The spectral gap from a supersymmetric partner

(a) On the line let W = x³/4 − x/4 − 2 and H₋ = −d²/dx² + W² − W′. Its gap Δ is the slowest relaxation rate of the diffusion dX = −2W(X)dt + √2·dB. Bound Δ.
(b) As in (a), with W = x³ − x/4 − 2.
(c) As in (a), with W = 2x³ − x/4 − 2.

Bounds are rounded outwards (lower ones down, upper ones up). Percentages come from the rounded numbers as printed.

(a) With Q = d/dx + W, H₋ = Q†Q annihilates the normalizable exp(−∫W). QQ† has the same spectrum without that zero, so Δ is the lowest level of H = QQ† = −d²/dx² + V, with V = W² + W′. Here V = x⁶/16 − x⁴/8 − x³ + 13x²/16 + x + 15/4.

The Bakry–Émery bound Δ ≥ inf 2W′ says nothing, as 2W′ = 3x²/2 − 1/2 gets down to about −0.50.

For real w(x), integrating ‖ψ′ + wψ‖² by parts gives H = A†A + U, with A = d/dx + w and U = V + w′ − w². As A†A ≥ 0, Δ ≥ inf U, and a number lies under U if the difference can be written with no negative term.

With w = ax³, U = (1/16 − a²)x⁶ − x⁴/8 − x³ + (3a + 13/16)x² + x + 15/4, and inf U is largest near a = 0.0899. For w = 5x³/64,
  w′ = 15x²/64 and w² = 25x⁶/4096
  U = 231x⁶/4096 − x⁴/8 − x³ + 67x²/64 + x + 15/4
  U − 177/50 = (x − 2)²[(231/4096)(x² + 2x + 2/3)² + (257/1024)(x + 79/257)² + 127/135696] + (25/2816)(x − 28/25)² ≥ 0
so Δ ≥ 177/50 = 3.54.

No orthogonality is needed for an upper bound on the partner. Take ψ = φ = e^(−(x − 1/2)²/2), so that ψ′/φ = 1/2 − x. Averaging over the normalized φ², x is Gaussian with mean 1/2 and variance 1/2, so ⟨x⟩ = 1/2, ⟨x²⟩ = 3/4, ⟨x³⟩ = 7/8, ⟨x⁴⟩ = 25/16 and ⟨x⁶⟩ = 331/64. Then
  kinetic = ⟨x² − x + 1/4⟩ = 3/4 − 1/2 + 1/4 = 1/2
  potential = ⟨x⁶/16 − x⁴/8 − x³ + 13x²/16 + x + 15/4⟩ = 331/1024 − 25/128 − 7/8 + 39/64 + 1/2 + 15/4 = 4211/1024
and Δ ≤ 1/2 + 4211/1024 = 4723/1024 < 4.62.

So 3.54 ≤ Δ ≤ 4.62, a gap of 24% of Δ itself. Numerically (uncertified) Δ ≈ 4.427. On the same scale the lower bound misses it by 20%, and the upper by 4.4%.

(b) Here V = x⁶ − x⁴/2 − 4x³ + 49x²/16 + x + 15/4.

The Bakry–Émery bound Δ ≥ inf 2W′ says nothing, as 2W′ = 6x² − 1/2 gets down to about −0.50.

With w = ax, U = x⁶ − x⁴/2 − 4x³ + (49/16 − a²)x² + x + a + 15/4, and inf U is largest near a = 0.692. For w = 2x/3,
  w′ = 2/3 and w² = 4x²/9
  U = x⁶ − x⁴/2 − 4x³ + 377x²/144 + x + 53/12
  U − 17/4 = x⁶ − x⁴/2 − 4x³ + 377x²/144 + x + 1/6 = (x + 1/6)²[(x − 7/6)²[(x + 1)² + 347/198] + (3/22)(x − 5/9)²] + (1/8)(x − 101/162)² + 337/26244 ≥ 0
so Δ ≥ 17/4 = 4.25.

Take ψ = φ = e^(−(x − 1/4)²), so that ψ′/φ = 1/2 − 2x. Averaging over the normalized φ², x is Gaussian with mean 1/4 and variance 1/4, so ⟨x⟩ = 1/4, ⟨x²⟩ = 5/16, ⟨x³⟩ = 13/64, ⟨x⁴⟩ = 73/256 and ⟨x⁶⟩ = 1741/4096. Then
  kinetic = ⟨4x² − 2x + 1/4⟩ = 5/4 − 1/2 + 1/4 = 1
  potential = ⟨x⁶ − x⁴/2 − 4x³ + 49x²/16 + x + 15/4⟩ = 1741/4096 − 73/512 − 13/16 + 245/256 + 1/4 + 15/4 = 18133/4096
and Δ ≤ 1 + 18133/4096 = 22229/4096 < 5.43.

So 4.25 ≤ Δ ≤ 5.43, a gap of 22% of Δ itself. Numerically (uncertified) Δ ≈ 5.341. On the same scale the lower bound misses it by 20%, and the upper by 1.7%.

(c) Here V = 4x⁶ − x⁴ − 8x³ + 97x²/16 + x + 15/4.

The Bakry–Émery bound Δ ≥ inf 2W′ says nothing, as 2W′ = 12x² − 1/2 gets down to about −0.50.

With w = kx³ + bx² + ax, U = (4 − k²)x⁶ − 2bkx⁵ − (2ak + b² + 1)x⁴ − (2ab + 8)x³ + (−a² + 3k + 97/16)x² + (2b + 1)x + a + 15/4, and inf U is largest near a = 1.79, b = −1.21 and k = 1.23. For w = 4x³/3 − x² + 5x/3,
  w′ = 4x² − 2x + 5/3 and w² = 16x⁶/9 − 8x⁵/3 + 49x⁴/9 − 10x³/3 + 25x²/9
  U = 20x⁶/9 + 8x⁵/3 − 58x⁴/9 − 14x³/3 + 1049x²/144 − x + 65/12
  U − 16/3 = (x − 1)²[(20/9)(x² + 8x/5 − 1/12)² + (32/135)(x − 5/32)² + 263/18144] + (121/336)(x − 4/11)² ≥ 0
so Δ ≥ 16/3 > 5.33.

Take ψ = φ = e^(−3(x − 1/4)²/2), so that ψ′/φ = 3/4 − 3x. Averaging over the normalized φ², x is Gaussian with mean 1/4 and variance 1/6, so ⟨x⟩ = 1/4, ⟨x²⟩ = 11/48, ⟨x³⟩ = 9/64, ⟨x⁴⟩ = 115/768 and ⟨x⁶⟩ = 5809/36864. Then
  kinetic = ⟨9x² − 9x/2 + 9/16⟩ = 33/16 − 9/8 + 9/16 = 3/2
  potential = ⟨4x⁶ − x⁴ − 8x³ + 97x²/16 + x + 15/4⟩ = 5809/9216 − 115/768 − 9/8 + 1067/768 + 1/4 + 15/4 = 43729/9216
and Δ ≤ 3/2 + 43729/9216 = 57553/9216 < 6.25.

So 5.33 ≤ Δ ≤ 6.25, a gap of 15% of Δ itself. Numerically (uncertified) Δ ≈ 6.117. On the same scale the lower bound misses it by 13%, and the upper by 2.2%.